Certifying the spin gap of an open sawtooth chain of 4 triangles in the Hubbard model

The nine sites have one orbital each, and the 12 bonds are 1–2–3–4–5, 1–6, 2–6, 2–7, 3–7, 3–8, 4–8, 4–9 and 5–9. The Hamiltonian is H = −t Σ hᵢⱼ + U Σ nᵢ↑nᵢ↓, where hᵢⱼ = Σσ (c†ᵢσ cⱼσ + h.c.) hops along a bond. Here t = 1 and U = 4, so energies are in units of t.

For six electrons in this finite lattice model, E(S) is the lowest energy with total spin S. Which spin lies lowest, and by how much?

Bounds are rounded outwards (lower ones down, upper ones up). Gaps and percentages come from the rounded numbers.

The one-electron levels are −2.9474, −2.1701, −1.1593, −0.3111, 1 (twice), 1.2859, 1.4812 and 1.8208, so six free electrons close a shell below a gap of 0.8482. Site by site, the frontier orbitals are (0.40, 0.06, −0.42, 0.06, 0.40, 0.40, −0.30, −0.30, 0.40) at −1.1593 and (0.26, −0.18, 0, 0.18, −0.26, 0.26, −0.58, 0.58, −0.26) at −0.3111.

S | multiplets | free electrons | E(S) ≤ (numerical eigenvector)
0 | 2,520 | −12.55 | −9.763
1 | 3,402 | −11.71 | −9.320
2 | 1,050 | −8.54 | −7.202
3 | 84 | −4.59 | −4.587

The trial states suggest Δ = E(1) − E(0) ≈ 0.443, but a positive lower bound on Δ needs a lower bound on E(1) above −9.763. We minimize ⟨H⟩ over moments for which ⟨A†B⟩ is a positive semidefinite matrix, and verify the dual solution in interval arithmetic. The sector enters as ⟨A†Z⟩ = 0 for Z = Σnᵢ − 6 and the total Sᶻ − S and S⁺, which annihilate a multiplet's top state. Moments are averaged over the eight permutations of the sites that preserve H. Rung 0 draws A and B from 1, cᵢσ, nᵢ, nᵢ↑nᵢ↓, cᵢ↑cᵢ↓ and the spins Sᵢ, and each later rung adds a family, all together with adjoints, spin-rotated images and i ↔ j.

rung | added | moments | seconds | E(0) ≥ | E(1) ≥ | Δ ≥ | Δ ≤
0 | – | 95 and 169 | 0.1 | −12.554 | −11.706 | −1.943 | 3.234
1 | nᵢ↓cᵢ↑ on the 9 sites | 130 and 239 | 0.2 | −10.370 | −9.759 | 0.004 | 1.050
2 | Sᶻᵢcⱼ↑ + S⁻ᵢcⱼ↓ on the 12 bonds | 292 and 587 | 0.6 | −9.907 | −9.450 | 0.313 | 0.587
3 | Sᶻᵢcₖ↑ + S⁻ᵢcₖ↓ on the 12 pairs i, k two bonds apart | 532 and 1145 | 2.3 | −9.840 | −9.421 | 0.342 | 0.520
4 | c†c and cc on all 36 pairs (the D, Q and G conditions) | 860 and 2001 | 11 | −9.806 | −9.348 | 0.415 | 0.486
5 | c†ⱼ↓cᵢ↑cᵢ↓ on the 12 bonds | 1123 and 2569 | 12 | −9.791 | −9.337 | 0.426 | 0.471
6 | nᵢcⱼ↑ on the 12 bonds | 1482 and 3314 | 26 | −9.781 | −9.331 | 0.432 | 0.461

Rung 1 is the first to prove Δ > 0, and the last bracket is 6.5% as wide as the expected gap. For the other spins, rung 0 without the condition on S⁺ gives E(S) ≥ −8.536 for all S ≥ 2. So the ground state is a singlet, and these bounds put every other spin at least 0.432 higher. The differences of each rung's two lower bounds, 0.611, 0.457, 0.419, 0.458, 0.454 and 0.450 from rung 1 on, are only estimates. At rung 4, a rotation-invariant mixture with only ⟨S²⟩ ≥ 2 has 860 moments and gives E(1) ≥ −9.529, a loss of 0.181. Keeping Sᶻ = 1 but dropping the condition on S⁺ gives −9.348, with no loss at these digits.

Some uncertified moments at rung 6, beside the symmetry-averaged trial states', are:

moment | S = 0, optimum | S = 0, trial | S = 1, optimum | S = 1, trial
⟨Sᶻ₁⟩ | 0.000 | 0.000 | 0.105 | 0.104
⟨Sᶻ₂⟩ | 0.000 | 0.000 | −0.021 | −0.023
⟨Sᶻ₃⟩ | 0.000 | 0.000 | 0.083 | 0.084
⟨Sᶻ₇⟩ | 0.000 | 0.000 | 0.270 | 0.272
⟨h₁₂⟩ | 1.020 | 1.026 | 0.945 | 0.949
⟨h₁₆⟩ | 1.217 | 1.222 | 1.145 | 1.148
⟨h₂₃⟩ | 0.657 | 0.655 | 0.727 | 0.725
⟨h₂₇⟩ | 0.788 | 0.780 | 0.862 | 0.859
⟨h₃₇⟩ | 1.054 | 1.057 | 0.804 | 0.801
electrons per orbital at −2.1701 | 1.888 | 1.891 | 1.888 | 1.891
electrons per orbital at −1.1593 | 1.803 | 1.811 | 0.986 | 0.985
electrons per orbital at −0.3111 | 0.110 | 0.097 | 0.976 | 0.977
electrons per orbital at 1.0000 | 0.075 | 0.076 | 0.051 | 0.051

For other values of U the first rungs give these lower bounds on Δ.

U | E(0) ≤ | E(1) ≤ | difference | rung 1 | rung 2 | rung 3 | rung 4 | rung 5
−8 | −27.714 | −22.920 | 4.794 | 3.325 | 3.937 | 4.064 | 4.416 | 4.562
−2 | −15.061 | −13.746 | 1.315 | 1.034 | 1.186 | 1.213 | 1.298 | 1.306
1 | −11.619 | −10.919 | 0.700 | 0.643 | 0.683 | 0.688 | 0.697 | 0.698
2 | −10.863 | −10.273 | 0.590 | 0.413 | 0.538 | 0.552 | 0.581 | 0.585
8 | −8.542 | −8.245 | 0.297 | −0.513 | 0.052 | 0.091 | 0.229 | 0.250
16 | −7.563 | −7.369 | 0.194 | −0.968 | −0.161 | −0.117 | 0.064 | 0.104